A rational local energy for a sech-type well in four-dimensional hyperbolic space

(a) A particle in four-dimensional hyperbolic space of curvature −1 has H = −∇² + V with V = 2 sech²r − 36 sech⁴r (ħ²/2m = 1), where r is the distance from a fixed point. E₀ is its lowest energy. Bound E₀ by Barta's inequality, with a polynomial factor in the positive function, and by a trial state.
(b) As in (a), with V = 6 sech²r − 36 sech⁴r.

Bounds are rounded outwards (lower ones down, upper ones up). Gaps and percentages come from the rounded numbers as printed.

(a) The ground state has no node, so work among radial states. Here ∇²ψ = ψ″ + 3ψ′ coth r, with weight sinh³r. Put y = sech²r ∈ (0, 1], so that y′ = −2y tanh r, tanh²r = 1 − y and V = 2y − 36y².

If ψ > 0 and U = Hψ/ψ, the energy of any gψ is ∫ψ²(g′² + Ug²) with the same weight, so E₀ ≥ inf U.

Take ψ = φ = (sech r)^(11/2). Then
  ψ′/φ = −(11/2) tanh r
  ∇²ψ/φ = 55/4 − 143y/4
  U = −55/4 + 151y/4 − 36y²
  U + 55/4 = 151y/4 − 36y² = y(151/4 − 36y) ≥ 0
so E₀ ≥ −55/4 = −13.75.

Take ψ = (1 + 3y)φ with φ = (sech r)^(14/3). Then
  ψ′/φ = (−14/3 − 20y) tanh r
  ∇²ψ/φ = 70/9 + 422y/9 − 460y²/3
  U = (−70/9 − 404y/9 + 370y²/3 − 108y³)/(1 + 3y)
  (1 + 3y)(U + 28/3) = 14/9 − 152y/9 + 370y²/3 − 108y³ = (1 − y)[108(y − 23/324)² + 983/972] ≥ 0
so E₀ ≥ −28/3 > −9.334.

Take ψ = (1 + y/12 + 2y²)φ with φ = (sech r)^(13/3). Then
  ψ′/φ = (−13/3 − 19y/36 − 50y²/3) tanh r
  ∇²ψ/φ = 52/9 − 1153y/54 + 4591y²/54 − 1400y³/9
  U = (−52/9 + 1261y/54 − 3263y²/27 + 1409y³/9 − 72y⁴)/(1 + y/12 + 2y²)
  (12 + y + 24y²)(U + 49/8) = 25/6 + 20617y/72 − 11729y²/9 + 5636y³/3 − 864y⁴ = y(y − 7/12)²(2612/3 − 864y) + (59/9)(y − 2/3)² + (203/162 − 85y/72) ≥ 0
so E₀ ≥ −49/8 = −6.125.

Upper bound. The mean energy of any trial state is at least E₀. The state ψ = (sech r)^a has ⟨yⁿ⁺¹⟩/⟨yⁿ⟩ = (2a + 2n − 3)/(2a + 2n + 1), and kinetic energy 4a²/(2a + 1). So ⟨H⟩ = 4a²/(2a + 1) + 2(2a − 3)/(2a + 1) − 36(2a − 1)(2a − 3)/((2a + 1)(2a + 3)), which has a minimum near a = 6.11, and a = 6 gives E₀ ≤ 144/13 + 18/13 − 1188/65 = −378/65 < −5.815.

A more flexible state does better. Take ψ = (1 + y)φ with φ = (sech r)^(11/2), so that ψ′/φ = (−11/2 − 15y/2) tanh r. Averaging over the normalized φ², ⟨yⁿ⁺¹⟩/⟨yⁿ⟩ = (n + 4)/(n + 6), so ⟨y⟩ = 2/3, ⟨y²⟩ = 10/21, ⟨y³⟩ = 5/14 and ⟨y⁴⟩ = 5/18. Then
  norm = ⟨1 + 2y + y²⟩ = 1 + 4/3 + 10/21 = 59/21
  kinetic = ⟨121/4 + 209y/4 − 105y²/4 − 225y³/4⟩ = 121/4 + 209/6 − 25/2 − 1125/56 = 5459/168
  potential = ⟨2y − 32y² − 70y³ − 36y⁴⟩ = 4/3 − 320/21 − 25 − 10 = −1027/21
and E₀ ≤ (5459/168 − 1027/21)/(59/21) = −2757/472 < −5.841.

So −6.125 ≤ E₀ ≤ −5.841, a gap of 3.5% of the binding energy (8.12 below the continuum at 9/4). Numerically (uncertified) E₀ ≈ −5.8743. On the same scale the lower bounds −13.750, −9.334 and −6.125 miss it by 97%, 43% and 3.1%, and the upper bounds −5.815 and −5.841 by 0.73% and 0.41%.

(b) Put y = sech²r ∈ (0, 1], so that y′ = −2y tanh r, tanh²r = 1 − y and V = 6y − 36y².

Take ψ = φ = sech⁵r. Then
  ψ′/φ = −5 tanh r
  ∇²ψ/φ = 10 − 30y
  U = −10 + 36y − 36y²
  U + 10 = 36y − 36y² = 36y(1 − y) ≥ 0
so E₀ ≥ −10.

Take ψ = (1 + 5y/2)φ with φ = (sech r)^(9/2). Then
  ψ′/φ = (−9/2 − 65y/4) tanh r
  ∇²ψ/φ = 27/4 + 257y/8 − 975y²/8
  U = (−27/4 − 209y/8 + 807y²/8 − 90y³)/(1 + 5y/2)
  (2 + 5y)(U + 7) = 1/2 − 69y/4 + 807y²/4 − 180y³ = (y − 1/20)²(735/4 − 180y) + 13/320 + 63y/40 ≥ 0
so E₀ ≥ −7.

Take ψ = (1 − 3y/50 + 12y²/5)φ with φ = (sech r)^(19/5). Then
  ψ′/φ = (−19/5 + 87y/250 − 468y²/25) tanh r
  ∇²ψ/φ = 76/25 − 12009y/625 + 57639y²/625 − 20592y³/125
  U = (−76/25 + 15759y/625 − 80364y²/625 + 22662y³/125 − 432y⁴/5)/(1 − 3y/50 + 12y²/5)
  (50 − 3y + 120y²)(U + 87/25) = 22 + 31257y/25 − 150288y²/25 + 45324y³/5 − 4320y⁴ = (y − 11/20)²[(1 − y)(36/5 + 4320y) + 604/25] + (1 − y)(5923/500 − 8y) + 1669/2500 ≥ 0
so E₀ ≥ −87/25 = −3.48.

Upper bound. The state ψ = (sech r)^a has ⟨yⁿ⁺¹⟩/⟨yⁿ⟩ = (2a + 2n − 3)/(2a + 2n + 1), and kinetic energy 4a²/(2a + 1). So ⟨H⟩ = 4a²/(2a + 1) + 6(2a − 3)/(2a + 1) − 36(2a − 1)(2a − 3)/((2a + 1)(2a + 3)), which has a minimum near a = 5.69, and a = 6 gives E₀ ≤ 144/13 + 54/13 − 1188/65 = −198/65 < −3.046.

A more flexible state does better. Take ψ = (1 + 5y/2)φ with φ = (sech r)^(9/2), so that ψ′/φ = (−9/2 − 65y/4) tanh r. Averaging over the normalized φ², ⟨yⁿ⁺¹⟩/⟨yⁿ⟩ = (n + 3)/(n + 5), so ⟨y⟩ = 3/5, ⟨y²⟩ = 2/5, ⟨y³⟩ = 2/7 and ⟨y⁴⟩ = 3/14. Then
  norm = ⟨1 + 5y + 25y²/4⟩ = 1 + 3 + 5/2 = 13/2
  kinetic = ⟨81/4 + 126y + 1885y²/16 − 4225y³/16⟩ = 81/4 + 378/5 + 377/8 − 4225/56 = 4727/70
  potential = ⟨6y − 6y² − 285y³/2 − 225y⁴⟩ = 18/5 − 12/5 − 285/7 − 675/14 = −6141/70
and E₀ ≤ (4727/70 − 6141/70)/(13/2) = −202/65 < −3.107.

So −3.480 ≤ E₀ ≤ −3.107, a gap of 6.9% of the binding energy (5.39 below the continuum at 9/4). Numerically (uncertified) E₀ ≈ −3.1425. On the same scale the lower bounds −10.000, −7.000 and −3.480 miss it by 127%, 72% and 6.3%, and the upper bounds −3.046 and −3.107 by 1.8% and 0.66%.